Three spinless fermions in a tilted box with a barrier, in one dimension

Three spinless fermions (ħ = m = 1) move in the continuum between hard walls at x = ±3, in the potential v(x) = 0.5x + 4χ[−0.25, 0.25], where χ is 1 on its interval and 0 elsewhere. They have the Rydberg-dressed repulsion w(r) = 0.5/[1 + r⁶]. E is the lowest level, and E′ the second level.

Bounds, including those on one-particle levels, are rounded outwards (lower ones down, upper ones up). Tabulated gaps come from the printed numbers.

The lowest one-particle levels are:
orbital | free wavenumber | energy to first order in v | certified at least
1 | (1/6)π | 0.137 + 0.663 | −0.264
2 | (1/3)π | 0.548 + 0.015 | 1.080
3 | (1/2)π | 1.234 + 0.633 | 1.391
4 | (2/3)π | 2.193 + 0.058 | 2.693
5 | (5/6)π | 3.427 + 0.579 | 3.817
Dropping w gives E ≥ −0.264 + 1.080 + 1.391 = 2.207.

A preliminary trial state gives E ≤ 2.44. Bazley's inequality w ≥ P[P(w + c)⁻¹P]⁻¹P − c holds for any projection P and shift c > 0. If P keeps the orbital products with energy under the cutoff 2.44 + 3c, all others stay at or above 2.44, and a finite matrix gives the bound. Projected singly, the pairs in the orbitals (1,2,3), even or odd under exchange, would trade means for harmonic means:
pair | number | ⟨w⟩ | 1/⟨1/(w + 0.3)⟩ − 0.3
(1,2) odd | 1 | 0.097 − 0.035 ≈ 0.062 | 0.036
(1,3) odd | 1 | 0.216 − 0.076 ≈ 0.140 | 0.089
(2,3) odd | 1 | 0.161 − 0.125 ≈ 0.036 | 0.022
First order is about 2.207 + 0.062 + 0.140 + 0.036 ≈ 2.445. The cutoff 3.34 keeps one state and gives 2.374. The best trial state's main configurations in the first eight orbitals have these uncertified weights.
orbitals | energy | in that matrix's lowest state | in the best trial state
(1,2,3) | −0.264 + 1.080 + 1.391 = 2.207 | 1.0000 | 0.9975
(1,2,4) | −0.264 + 1.080 + 2.693 = 3.509 | left out | 0.0008
(2,3,5) | 1.080 + 1.391 + 3.817 = 6.288 | left out | 0.0007
(1,3,4) | −0.264 + 1.391 + 2.693 = 3.820 | left out | 0.0005
all others | – | under 0.0005 | 0.0005

Rayleigh–Ritz gives upper bounds, and gaps are relative to w's effect, 0.230.
c | cutoff | states | lower | upper | gap | time
0.3 | 3.34 | 1 | 2.374 | 2.445 | 31% | 50 ms
0.7 | 4.54 | 3 | 2.407 | 2.443 | 16% | 40 ms
1.5 | 6.94 | 10 | 2.4306 | 2.4389 | 3.6% | 50 ms
3 | 11.44 | 28 | 2.4358 | 2.4376 | 0.78% | 50 ms
7 | 23.44 | 114 | 2.43686 | 2.43717 | 0.13% | 70 ms
15 | 47.44 | 398 | 2.43694 | 2.43715 | 0.091% | 0.15 s
30 | 92.44 | 1208 | 2.43694 | 2.43715 | 0.091% | 1.1 s
So 2.43694 ≤ E ≤ 2.43715. Even without w, the enclosures of the orbital energies would leave a gap of 0.00019. The trial state has ⟨Σw⟩ ≈ 0.222 and largest natural occupations 1.000, 1.000, 1.000, under 0.001.

The same method encloses the other states.
state | bound without w | main orbitals and weight | lower | upper | minus E
second level | 3.509 | (1,2,4), 99% | 3.73194 | 3.73224 | [1.29479, 1.29530]
third level | 3.820 | (1,3,4), 99% | 4.09149 | 4.09171 | [1.65434, 1.65477]

Other repulsions give:
w | E | E′ − E
0.05/[1 + r⁶] | [2.23151, 2.23172] | [1.30155, 1.30206]
0.125/[1 + r⁶] | [2.26659, 2.26679] | [1.30070, 1.30120]
0.25/[1 + r⁶] | [2.32429, 2.32450] | [1.29897, 1.29948]
0.75/[1 + r⁶] | [2.54601, 2.54622] | [1.29005, 1.29055]